³⁰Al in the d5/2–s1/2–d3/2 shell model with a contact force, spin 1

³⁰Al is modelled as five protons and nine neutrons outside an inert ¹⁶O core, in the finite basis of the orbits 0d5/2, 1s1/2 and 0d3/2 at ε = 0, 0.9 and 5.1 MeV. They interact only through the contact force −C b³ δ(r₁ − r₂), for oscillator orbitals of length b, with C = 60 MeV for pairs of isospin 0 and 80 MeV for isospin 1. Bound E, the lowest of the 2,317 levels with spin I = 1.

Bounds are rounded outwards (lower ones down, upper ones up). Gaps come from the printed numbers, and each set of other percentages is rounded to sum to 100%, counting any unlisted rest.

Diagonal elements of the interaction V, in MeV:
d5/2–d5/2, J = 0…5: −4.00, −1.63, −0.91, −0.91, −0.38, −1.43
d5/2–s1/2, J = 2, 3: −0.48, −1.19 (T = 0) and −0.95, 0 (T = 1)
d5/2–d3/2, J = 1…4: −3.60, −1.43, −0.74, −1.43 (T = 0) and 0, −0.46, 0, −1.52 (T = 1)
s1/2–s1/2, J = 0, 1: −3.25, −2.44
s1/2–d3/2, J = 1, 2: −1.19, −0.71 (T = 0) and 0, −0.63 (T = 1)
d3/2–d3/2, J = 0…3: −2.67, −1.20, −0.53, −1.20
Between J = 0 pairs in d5/2, s1/2, d3/2, V ≈ [−4.00, −1.37, −3.27; −1.37, −3.25, −1.12; −3.27, −1.12, −2.67].

Average over all determinants of protons (d5/2)⁵, neutrons (d5/2)⁶ (s1/2)² (d3/2)¹. Pair counts times means of the unrounded V, isospin 0 then 1, are 17.5·(−1.28575) + 37.5·(−0.80002) for d5/2–d5/2, 5·(−0.89288) + 17·(−0.39684) for d5/2–s1/2, 2.5·(−1.50004) + 8.5·(−0.66668) for d5/2–d3/2, 1·(−3.25405) for s1/2–s1/2 and 2·(−0.39684) for s1/2–d3/2. With Σε = 6.9, this centroid, taken without regard to spin, is −70.28.

H is the sum over 91 pairs of V + (ε₁ + ε₂)/13, whose lowest eigenvalues, with their (J, T), are at least −7.153 (0, 1), −5.289 (1, 0), −2.695 (2, 1), −2.341 (0, 1) and −2.101 (3, 0). So E ≥ 91·(−7.153) ≥ −650.93. By Yang's bound one pair state holds at most 14·12/(2·24) = 7/2 pairs, so filling the multiplets gives E ≥ (21/2)·(−7.153) + (21/2)·(−5.289) + (105/2)·(−2.695) + (21/2)·(−2.341) + 7·(−2.101) ≥ −311.42.

Minimizing ⟨H⟩ over two-body density matrices that obey necessary conditions gives a lower bound. Coupled to good angular momentum, the matrix has 63 entries, with ⟨I²⟩ = 2 (which fixes the spin only on average) and ⟨T²⟩ ≥ 6. D, Q and G require ⟨O†O⟩ ≥ 0 for O = aa, a†a† and a†a, and T1 and T2 require ⟨O†O + OO†⟩ ≥ 0 for a†a†a† and a†a†a, in blocks labelled by the rank and isospin of O. Where a row's optimum clearly violates a block not yet imposed, one is named. The last row gives up isospin averaging, to fix exactly Z = 5 valence protons.
conditions | blocks, largest size | E ≥ | gap | violated eigenvalue | time
D | 10, 5 | −432.85 | 5057% | G(1, 0): −16 | 40 ms
DQ | 20, 5 | −237.68 | 2281% | G(1, 0): −4.0 | 50 ms
DG | 22, 8 | −93.84 | 235% | Q(3, 0): −0.22 | 90 ms
DQG | 32, 8 | −91.37 | 200% | T2(3/2, 1/2): −0.25 | 90 ms
+T1 | 45, 22 | −89.78 | 177% | T2(3/2, 1/2): −0.12 | 0.2 s
+T2 | 60, 66 | −86.38 | 129% | – | 1 s
+sharp Z | 64, 130 | −82.88 | 79% | – | 18 s
From above, diagonalization (19,728 states, 5 s) gives −77.31. So −82.88 ≤ E ≤ −77.31 MeV, with the lower bound from the +sharp Z row, whose own certificate isn't printed. Gaps to that upper bound are shares of 7.03 MeV, the trial state's gain below the centroid.

In the trial state, the DQG certificate's squares make up its gap of 14.06 MeV (G 84%, Q 14%, D 2%). Of its 12 G blocks, these matter most. Listed, from unrounded values, are the lowest eigenvalue at the DQ optimum, the MeV lost if the block is dropped, its squares' value in the trial state, and the main transitions in its leading square.
block | eigenvalue | loss | value | transitions
(1, 0) | −4.00 | 29 | 2.08 | 52% d3/2→d5/2, 19% d3/2→d3/2, 15% d5/2→d3/2
(3, 0) | −2.80 | 9.4 | 2.71 | 59% d3/2→d5/2, 21% d3/2→d3/2, 12% d5/2→d3/2
(1, 1) | −1.44 | 5.7 | 4.49 | 45% d3/2→d5/2, 19% d5/2→d5/2, 15% s1/2→s1/2
(2, 0) | −3.34 | 4.3 | 1.43 | 49% d3/2→s1/2, 23% s1/2→d5/2, 11% d5/2→s1/2
(2, 1) | −0.81 | 0.32 | 0.76 | 29% d3/2→s1/2, 26% s1/2→d5/2, 21% d3/2→d5/2
(4, 0) | −1.54 | 0.078 | 0.14 | 71% d3/2→d5/2, 28% d5/2→d3/2
(0, 1) | −1.21 | 0.038 | 0.19 | 88% s1/2→s1/2, 8% d5/2→d5/2, 4% d3/2→d3/2

The orbits' occupations (uncertified), and the number of pairs in the fullest J = 0 isotriplet:
optimum | d5/2 | s1/2 | d3/2 | pairs
DQ | 7.28 | 2.00 | 4.72 | 29.27
DQG | 8.46 | 2.45 | 3.09 | 2.92
+T1 | 8.51 | 2.74 | 2.76 | 3.20
+T2 | 9.19 | 2.77 | 2.04 | 3.12
diagonalization | 8.93 | 3.32 | 1.75 | 2.57

The lowest level of each of these spins, with the same H, has these two lower bounds and upper bound:
I | DQG | +T2, proton number fixed exactly | E ≤
0 | −91.57 | −83.14 | −75.92
1 | −91.37 | −82.88 | −77.31
2 | −90.96 | −82.35 | −76.97
3 | −90.33 | −81.50 | −76.96
4 | −89.49 | −80.29 | −76.62
5 | −88.43 | −78.70 | −73.61
6 | −87.13 | −76.74 | −72.70
These figures can't order I = 0, 2, 3, 4 or 5 against I = 1. Above the I = 1 level, I = 6 lies at 0.57 to 10.18 MeV.